A sum of squares for two coupled anharmonic coordinates

(a) A particle in two dimensions has H = −∇² + V with V = 9x⁴ + x²y²/2 + 2y⁴ − 2x² (ħ²/2m = 1). E₀ is its lowest energy. Enclose E₀ between a sum of squares and a Gaussian.
(b) As in (a), with V = 9x⁴ + 2x²y² + 2y⁴ − 2x².
(c) As in (a), with V = 9x⁴ + 9x²y² + 2y⁴ − 2x².

Bounds are rounded outwards (lower ones down, upper ones up). Gaps and percentages come from the rounded numbers as printed.

(a) For any real vector field W, H = ΣAᵢ†Aᵢ + U with Aᵢ = ∂ᵢ + Wᵢ and U = V + div W − |W|². So E₀ ≥ min U.

W = (3x/2, 3y/2) has div W = 3 and |W|² = 9x²/4 + 9y²/4, so
  U = 9x⁴ + x²y²/2 + 2y⁴ − 17x²/4 − 9y²/4 + 3
    = 9(x² + y²/36 − 17/72)² + (287/144)(y² − 307/574)² + 4427/2296
and E₀ ≥ 4427/2296 > 1.92.

Upper bound. Let ψ² be Gaussian with variances (α, β) and mean 0, so that its kinetic energy is 1/(4α) + 1/(4β). Here ⟨V⟩ = 27α² + αβ/2 + 6β² − 2α. With α = 1/5 and β = 3/10, E₀ ≤ (5/4 + 5/6) + (27/25 + 3/100 + 27/50 − 2/5) = 10/3 < 3.34.

So 1.92 ≤ E₀ ≤ 3.34, a gap of 43% of the zero-point energy (3.32). Numerically (uncertified) E₀ ≈ 3.204. On the same scale the lower bound misses it by 39%, and the upper by 4.1%.

(b) W = (3x/2, 3y/2) has div W = 3 and |W|² = 9x²/4 + 9y²/4, so
  U = 9x⁴ + 2x²y² + 2y⁴ − 17x²/4 − 9y²/4 + 3
    = 9(x² + y²/9 − 17/72)² + (17/9)(y² − 8/17)² + 2263/1088
and E₀ ≥ 2263/1088 > 2.07.

Upper bound. Here ⟨V⟩ = 27α² + 2αβ + 6β² − 2α. With α = 1/5 and β = 3/10, E₀ ≤ (5/4 + 5/6) + (27/25 + 3/25 + 27/50 − 2/5) = 1027/300 < 3.43.

So 2.07 ≤ E₀ ≤ 3.43, a gap of 40% of the zero-point energy (3.39). Numerically (uncertified) E₀ ≈ 3.282. On the same scale the lower bound misses it by 36%, and the upper by 4.4%.

(c) W = (3x/2, 3y/2) has div W = 3 and |W|² = 9x²/4 + 9y²/4, so
  U = 9x⁴ + 9x²y² + 2y⁴ − 17x²/4 − 9y²/4 + 3
    = 9(x² + 7y²/18 − 17/72)² + (23/36)(y² − 43/92)² + 2x²y² + 217/92
and E₀ ≥ 217/92 > 2.35.

W = (2x, 5y/3) has div W = 11/3 and |W|² = 4x² + 25y²/9, so
  U = 9x⁴ + 9x²y² + 2y⁴ − 6x² − 25y²/9 + 11/3
    = 9(x² + 4y²/9 − 1/3)² + (2/9)(y² − 1/4)² + x²y² + 191/72
and E₀ ≥ 191/72 > 2.65.

Upper bound. Here ⟨V⟩ = 27α² + 9αβ + 6β² − 2α. With α = 1/6 and β = 1/4, E₀ ≤ (3/2 + 1) + (3/4 + 3/8 + 3/8 − 1/3) = 11/3 < 3.67.

So 2.65 ≤ E₀ ≤ 3.67, a gap of 28% of the zero-point energy (3.70). Numerically (uncertified) E₀ ≈ 3.589. On the same scale the lower bounds 2.35 and 2.65 miss it by 33% and 25%, and the upper by 2.2%.